Cluster expansion of a lattice gas on the square bilayer: how to share the energy among clusters

The infinite square bilayer consists of the integer points (x, y, z) with z = 0 or 1, with metric R² = x² + y² + z². Each site has an occupation n = 0 or 1, and H = Σ V nᵢnⱼ + Σ W nᵢnⱼnₖ + Σ Y nᵢnⱼnₖnₗ − Σ μ nᵢ, counting each pair once, with couplings labelled by symmetry class. W acts on every image of the right triangle (0,0,0), (1,0,0), (0,0,1) (4 per site). Y acts on every image of the square (0,0,0), (1,0,0), (0,0,1), (1,0,1) (1 per site).

class | R² | example | pairs per site
1 | 1 | (0,0,0) to (1,0,0), Δz = 0 | 2
1′ | 1 | (0,0,0) to (0,0,1), Δz = ±1 | 1/2

Bound the ground-state energy per site, E₀, for (V₁, V₁′, W, Y, μ) = (4, 2, −1, −1, 5), (10, −6, −3, −1, 6) and (3, −2, 1, 1, 22).

With spatial averages θ = ⟨n⟩, P = ⟨nᵢnⱼ⟩, T = ⟨nᵢnⱼnₖ⟩ and U = ⟨nᵢnⱼnₖnₗ⟩, the energy per site is E = 2V₁P₁ + (1/2)V₁′P₁′ + 4WT + YU − μθ. If a cluster's energy ε averages to E over its symmetry images, then E₀ ≥ min ε. Equal shares divide each coefficient by the number of such terms in the cluster. Optimized shares, from a linear program, move weight between terms that are congruent under the lattice's symmetries. Consistent marginals also allow differences of congruent products that are not in H, which average to zero too. Every bound is checked exactly on all states. The clusters need not be nested, and a site's letter also stands for its value.

sites | cluster | terms in θ, P₁, P₁′, T, U | states up to symmetry
4 | a (0,0,0), b (1,0,0), c (0,0,1), d (1,0,1) | 4, 2, 2, 4, 1 | 7
8 | a (0,0,0), b (1,0,0), c (0,1,0), d (1,1,0), e (0,0,1), f (1,0,1), g (0,1,1), k (1,1,1) | 8, 8, 4, 16, 4 | 34
10 | a (0,−1,0), b (−1,0,0), c (0,0,0), d (1,0,0), e (0,1,0), f (0,−1,1), g (−1,0,1), k (0,0,1), l (1,0,1), m (0,1,1) | 10, 8, 5, 16, 4 | 123
12 | a (0,0,0), b (1,0,0), c (2,0,0), d (0,1,0), e (1,1,0), f (2,1,0), g (0,0,1), k (1,0,1), l (2,0,1), m (0,1,1), o (1,1,1), p (2,1,1) | 12, 14, 6, 28, 7 | 592

The 4-site cluster can be checked by hand. The table below lists its states up to symmetry, with their sums of the terms in θ, P₁, P₁′, T, U, and their energies.
For (4, 2, −1, −1, 5), equal shares for (θ, P₁, P₁′, T, U) are (−5/4, 4, 1/2, −1, −1), which gives ε₁ ≥ −5/2.
For (10, −6, −3, −1, 6), equal shares are (−3/2, 10, −3/2, −3, −1), which gives ε₂ ≥ −9/2.
For (3, −2, 1, 1, 22), equal shares are (−11/2, 3, −1/2, 1, 1), which gives ε₃ ≥ −13.

abcd | sums of its terms | 4ε₁ | 2ε₂ | 2ε₃
0000 | 0, 0, 0, 0, 0 | 0 | 0 | 0
0001 | 1, 0, 0, 0, 0 | −5 | −3 | −11
0011 | 2, 1, 0, 0, 0 | 6 | 14 | −16
0101 | 2, 0, 1, 0, 0 | −8 | −9 | −23
0110 | 2, 0, 0, 0, 0 | −10 | −6 | −22
0111 | 3, 1, 1, 1, 0 | −1 | 2 | −26
1111 | 4, 2, 2, 4, 1 | −4 | −4 | −24

For (4, 2, −1, −1, 5), take particles only where x + y + z ≡ 0 mod 2 (4-site cell). Its moments (θ, P₁, P₁′, T, U) are (1/2, 0, 0, 0, 0), so E₀ ≤ −5/2. The table gives a lowest state of each cluster under equal shares, and its lower bounds. Gaps, in brackets, are relative to the ordering energy (a uniformly random configuration’s energy minus this one’s), −13/16 + 5/2 = 27/16. Consistent marginals gain nothing over optimized shares on these clusters. An entry “same” repeats the bound to its left.

sites | lowest state | equal | optimized
4 | 0110 | −5/2 | same
8 | 01101001 | −5/2 | same
10 | 1101111011 | −16/5 (41%) | −5/2
12 | 010101101010 | −5/2 | same

So E₀ = −5/2. On 10 sites equal shares pick 1101111011, which, averaged over the cluster's symmetries, gives ⟨c⟩ = 0 but ⟨a⟩ = 1, although these are congruent.

For (10, −6, −3, −1, 6), take particles only where x + y ≡ 0 mod 2 (4-site cell). Its moments are (1/2, 0, 1/2, 0, 0), so E₀ ≤ −9/2. Gaps, in brackets, are relative to the ordering energy, −5/16 + 9/2 = 67/16. Consistent marginals gain nothing over optimized shares on these clusters.

sites | lowest state | equal | optimized
4 | 0101 | −9/2 | same
8 | 01100110 | −9/2 | same
10 | 1101111011 | −36/5 (64%) | −9/2
12 | 010101010101 | −9/2 | same

So E₀ = −9/2.

For (3, −2, 1, 1, 22), take vacancies only at (0,0,0), with periods (1,1,0), (1,−1,0) (4-site cell). Its moments are (3/4, 1/2, 1/2, 1/4, 0), so E₀ ≤ −13. Gaps, in brackets, are relative to the ordering energy, −147/16 + 13 = 61/16. Consistent marginals gain nothing over optimized shares on these clusters.

sites | lowest state | equal | optimized
4 | 0111 | −13 | same
8 | 01101111 | −13 | same
10 | 1101111011 | −92/5 (142%) | −13
12 | 101111111101 | −95/7 (15%) | −13

So E₀ = −13.

The linear programs for the two largest clusters took 0.06 s on 10 sites and 0.2 s on 12 sites.